A ladder of bounds on the lowest ¹A₁, ³A₁ and ³B₂ levels of He₃⁴⁺ beside a charge −1 (60° rhombus, R = 1.25 bohr)

Two electrons move in the continuum around fixed point charges: He(1), He(2), X and He(3) go round a rhombus of side R, whose angle at He(1) is 60°, where R = 1.25. In atomic units Ĥ = h₁ + h₂ + 1/r₁₂, with h = −∇²/2 − 2/r_He(1) − 2/r_He(2) + 1/r_X − 2/r_He(3). Energies omit the Coulomb energy among the centres, −2·2/1.25 + 3·4/1.25 − 2/2.165 ≈ 5.476. The point group is C2v, with He(1) at (0, 0, 0.93), He(2) at (0, 0.63, −0.15), X at (0, 0, −1.24) and He(3) at (0, −0.63, −0.15). In each of the sectors ¹A₁ (totally symmetric), ³A₁ and ³B₂ (transforming like y), the levels are E₀ ≤ E₁ ≤ …, with each multiplet counted once. Enclose E₀.

Bounds are rounded outwards (lower ones and ρ down, upper ones up). Percentage gaps come from the printed numbers.

The simplest bound drops the negative charge, which only repels the electrons, and unites the other centres. With the hydrogen-like g_A = −∇²/2 − 6/r_A, h ≥ (1/3)g_He(1) + (1/3)g_He(2) + (1/3)g_He(3), so dropping the electrons' own repulsion and filling each g's shells gives at least −36 for singlets (1s²) and −22.5 for triplets (1s 2s). The states of h below −1.12 are counted by the eigenvalues above 1 of its Birman–Schwinger kernel. Expanding that in 1540 Sturmians, with a bound on the rest, shows that eigenvalue number 14 is at most 0.949, so there are only 13: 6×a₁ + 3×b₂ + 3×b₁ + a₂. Gaussian orbitals |i⟩ approximate those, and 4×a₁ + 2×b₂ + a₂ + 2×b₁ more allow for correlation. Bounds on their residuals prove h ≥ Σ eᵢ|i⟩⟨i| − 1.12(1 − P), where P projects on all 22. These are the main ones used below, with their radius about the centre of |charge|, their mean inverse distance from each kind of centre (which shows where they sit) and their e:

orbital | √⟨r²⟩ | ⟨1/r_He(1)⟩ | ⟨1/r_He(2)⟩ | ⟨1/r_X⟩ | e
1a₁ | 0.900 | 1.50 | 1.26 | 0.64 | −5.299
2a₁ | 1.15 | 1.66 | 1.10 | 0.64 | −3.635
1b₂ | 1.08 | 0.81 | 1.47 | 0.68 | −3.595
3a₁ | 2.1 | 0.71 | 0.58 | 0.42 | −1.963
2b₂ | 2.1 | 0.70 | 0.67 | 0.43 | −1.718
4a₁ | 2.2 | 0.53 | 0.60 | 0.50 | −1.462
5a₁ | 2.6 | 0.58 | 0.50 | 0.38 | −1.429
3b₂ | 2.6 | 0.46 | 0.51 | 0.44 | −1.340

¹A₁ has 10·11/2 (a₁⊗a₁) + 5·6/2 (b₂⊗b₂) + 5·6/2 (b₁⊗b₁) + 2·3/2 (a₂⊗a₂) = 88 configurations. ³A₁ has 10·9/2 (a₁⊗a₁) + 5·4/2 (b₂⊗b₂) + 5·4/2 (b₁⊗b₁) + 2·1/2 (a₂⊗a₂) = 66 configurations. ³B₂ has 10·5 (a₁⊗b₂) + 5·2 (b₁⊗a₂) = 60 configurations. Without repulsion a configuration has its bare energy, the sum of its e. A state with an electron outside P is only known to lie above −5.299 − 1.12 = −6.419, a ceiling on every bound from these orbitals. Bazley's projection restores part of the repulsion: by Cauchy–Schwarz, 1/r₁₂ is at least the operator that is (Q r₁₂ Q)⁻¹ on a set Q of configurations and 0 elsewhere, so that replacement lowers every level.

Alone in Q, a configuration is lifted by 1/⟨r₁₂⟩, which is less than its true ⟨1/r₁₂⟩, while the others stay at their bare energies. The lowest few are:

sector | configuration | bare | ⟨r₁₂⟩ | bare + 1/⟨r₁₂⟩ | ⟨1/r₁₂⟩
¹A₁ | (1a₁)² | −5.299 − 5.299 = −10.598 | 1.088 | −9.68 | 1.19
¹A₁ | 1a₁ 2a₁ | −5.299 − 3.635 = −8.934 | 1.025 | −7.96 | 1.32
¹A₁ | (2a₁)² | −3.635 − 3.635 = −7.270 | 1.350 | −6.53 | 1.04
¹A₁ | 1a₁ 3a₁ | −5.299 − 1.963 = −7.262 | 2.040 | −6.77 | 0.674
³A₁ | 1a₁ 2a₁ | −5.299 − 3.635 = −8.934 | 1.462 | −8.25 | 0.776
³A₁ | 1a₁ 3a₁ | −5.299 − 1.963 = −7.262 | 2.087 | −6.78 | 0.557
³A₁ | 1a₁ 4a₁ | −5.299 − 1.462 = −6.761 | 2.156 | −6.30 | 0.548
³A₁ | 1a₁ 5a₁ | −5.299 − 1.429 = −6.728 | 2.437 | −6.32 | 0.491
³B₂ | 1a₁ 1b₂ | −5.299 − 3.595 = −8.894 | 1.492 | −8.22 | 0.761
³B₂ | 2a₁ 1b₂ | −3.635 − 3.595 = −7.230 | 1.548 | −6.58 | 0.734
³B₂ | 1a₁ 2b₂ | −5.299 − 1.718 = −7.017 | 1.975 | −6.51 | 0.604
³B₂ | 1a₁ 3b₂ | −5.299 − 1.340 = −6.639 | 2.658 | −6.26 | 0.453

With Q made of all configurations of the lowest orbitals (12 s in all), each sector's first two levels are bounded as follows:

orbitals | size of Q in ¹A₁ | E₀ ≥ | E₁ ≥ | size of Q in ³A₁ | E₀ ≥ | E₁ ≥ | size of Q in ³B₂ | E₀ ≥ | E₁ ≥
1 | 1 | −9.679 | −8.934 | 0 | −8.934 | −7.262 | 0 | −8.894 | −7.230
2 | 3 | −9.655 | −7.953 | 1 | −8.251 | −7.262 | 0 | −8.894 | −7.230
3 | 4 | −9.633 | −7.944 | 1 | −8.251 | −7.262 | 2 | −8.224 | −7.017
4 | 5 | −9.628 | −7.944 | 1 | −8.251 | −7.262 | 2 | −8.224 | −7.017
6 | 10 | −9.607 | −7.933 | 4 | −8.240 | −6.781 | 6 | −8.208 | −6.639
9 | 20 | −9.605 | −7.918 | 11 | −8.235 | −6.778 | 11 | −8.206 | −6.639
13 | 34 | −9.600 | −7.907 | 21 | −8.228 | −6.773 | 21 | −8.200 | −6.567
17 | 55 | −9.566 | −7.885 | 38 | −8.211 | −6.751 | 38 | −8.182 | −6.551
22 | 88 | −9.541 | −7.823 | 66 | −8.190 | −6.744 | 60 | −8.164 | −6.530

For a normalized ψ of K symmetrized correlated Gaussians, λ = ⟨Ĥ⟩ is an upper bound and r = (Ĥ − λ)ψ is the residual. If λ < ρ ≤ E₁, then (Ĥ − E₀)(Ĥ − ρ) ≥ 0, which gives Temple's E₀ ≥ λ − ‖r‖²/(ρ − λ). Even with half its kinetic energy, h is certified to stay above −7.7. So with T the electrons' kinetic energy and any s > 0, Ĥ + c ≥ (T + s)/2 for c = 15.4 + s/2. Dividing the product by Ĥ + c discounts the residual's short wavelengths, and gives the weighted bound E₀ ≥ λ − μ(ρ + c)/(ρ − λ) for a certified μ ≥ 2⟨r|(T + s)⁻¹|r⟩. Both norms are rounded up far enough to cover the rounding of λ.

¹A₁ has ρ = −7.823, s = 2 and c = 16.4:

K | λ | ‖r‖² | μ | Temple's bound | weighted bound | seconds
4 | −9.407 | 8.50 | 0.195 | −14.78 | −10.463 | 0.09
8 | −9.462 | 5.00 | 0.0737 | −12.52 | −9.848 | 0.2
16 | −9.4853 | 3.51 | 0.0195 | −11.60 | −9.5860 | 0.4
32 | −9.4915 | 1.98 | 0.00387 | −10.68 | −9.5114 | 1.1
64 | −9.49290 | 0.717 | 0.000522 | −9.923 | −9.49559 | 4.4
128 | −9.493063 | 0.308 | 5.85×10⁻⁵ | −9.678 | −9.493364 | 15
256 | −9.4930810 | 0.122 | 7.40×10⁻⁶ | −9.5662 | −9.4931191 | 53

In the last row ρ − λ = 1.6700810, so the weighted bound subtracts 7.40×10⁻⁶·8.577/1.6700810 ≤ 0.0000381.

³A₁ has ρ = −6.744, s = 5 and c = 17.9:

K | λ | ‖r‖² | μ | Temple's bound | weighted bound | seconds
4 | −8.065 | 9.28 | 0.171 | −15.09 | −9.510 | 0.07
8 | −8.138 | 7.52 | 0.0709 | −13.54 | −8.706 | 0.2
16 | −8.165 | 3.70 | 0.0186 | −10.77 | −8.312 | 0.4
32 | −8.1731 | 2.07 | 0.00413 | −9.63 | −8.2054 | 1.2
64 | −8.17479 | 0.854 | 0.000610 | −8.772 | −8.17955 | 3.4
128 | −8.175000 | 0.446 | 0.000104 | −8.487 | −8.175811 | 13
256 | −8.175035 | 0.172 | 1.43×10⁻⁵ | −8.296 | −8.175147 | 59

In the last row ρ − λ = 1.431035, so the weighted bound subtracts 1.43×10⁻⁵·11.156/1.431035 ≤ 0.000112.

³B₂ has ρ = −6.53, s = 5 and c = 17.9:

K | λ | ‖r‖² | μ | Temple's bound | weighted bound | seconds
4 | −8.049 | 8.02 | 0.154 | −13.33 | −9.202 | 0.09
8 | −8.111 | 6.17 | 0.0646 | −12.02 | −8.576 | 0.3
16 | −8.141 | 3.38 | 0.0163 | −10.24 | −8.257 | 0.5
32 | −8.1484 | 1.72 | 0.00268 | −9.22 | −8.1673 | 1.4
64 | −8.14948 | 0.756 | 0.000424 | −8.617 | −8.15246 | 4.4
128 | −8.149655 | 0.238 | 5.32×10⁻⁵ | −8.297 | −8.150029 | 13
256 | −8.1496737 | 0.127 | 8.65×10⁻⁶ | −8.2281 | −8.1497345 | 56

In the last row ρ − λ = 1.6196737, so the weighted bound subtracts 8.65×10⁻⁶·11.37/1.6196737 ≤ 0.0000608.

Here are the lower bounds together. In brackets is each one's gap to the best upper bound, relative to the ionization energy (the ion's ground energy, from a separate trial function, less this level's upper bound: −5.298 + 9.493 = 4.195 for ¹A₁, −5.298 + 8.175 = 2.877 for ³A₁, −5.298 + 8.149 = 2.851 for ³B₂).

method | ¹A₁ | ³A₁ | ³B₂
united positive centres | −36 (632%) | −22.5 (498%) | −22.5 (503%)
bare | −10.598 (26%) | −8.934 (26%) | −8.894 (26%)
Bazley, one configuration | −9.679 (4.4%) | −8.251 (2.6%) | −8.224 (2.6%)
Bazley, 22 orbitals | −9.541 (1.1%) | −8.190 (0.52%) | −8.164 (0.50%)
Temple | −9.5662 (1.7%) | −8.296 (4.2%) | −8.2281 (2.8%)
weighted | −9.4931191 (0.00091%) | −8.175147 (0.0039%) | −8.1497345 (0.0021%)
E₀ ∈ | [−9.4931191, −9.4930810] | [−8.175147, −8.175035] | [−8.1497345, −8.1496737]

³A₁ − ¹A₁ is in [1.3179340, 1.3180841], and the first row whose bound on ³A₁ proves that order is "bare". ³B₂ − ¹A₁ is in [1.3433465, 1.3434454], and the first row whose bound on ³B₂ proves that order is "bare". The lowest triplet is ³A₁, as the same methods give ³B₂ ≥ −8.1497345, ³B₁ ≥ −7.091 and at least −6.419 in every other sector. The last trial functions have these means, which are not bounds (Σ runs over the electrons, and equivalent centres are averaged):

state | kinetic energy | r₁₂ | 1/r₁₂ | Σ1/r_He(1) | Σ1/r_He(2) | Σ1/r_X
¹A₁ | 3.939 | 1.22 | 1.025 | 2.865 | 2.504 | 1.292
³A₁ | 5.270 | 1.53 | 0.738 | 3.075 | 2.330 | 1.286
³B₂ | 5.027 | 1.57 | 0.723 | 2.265 | 2.670 | 1.310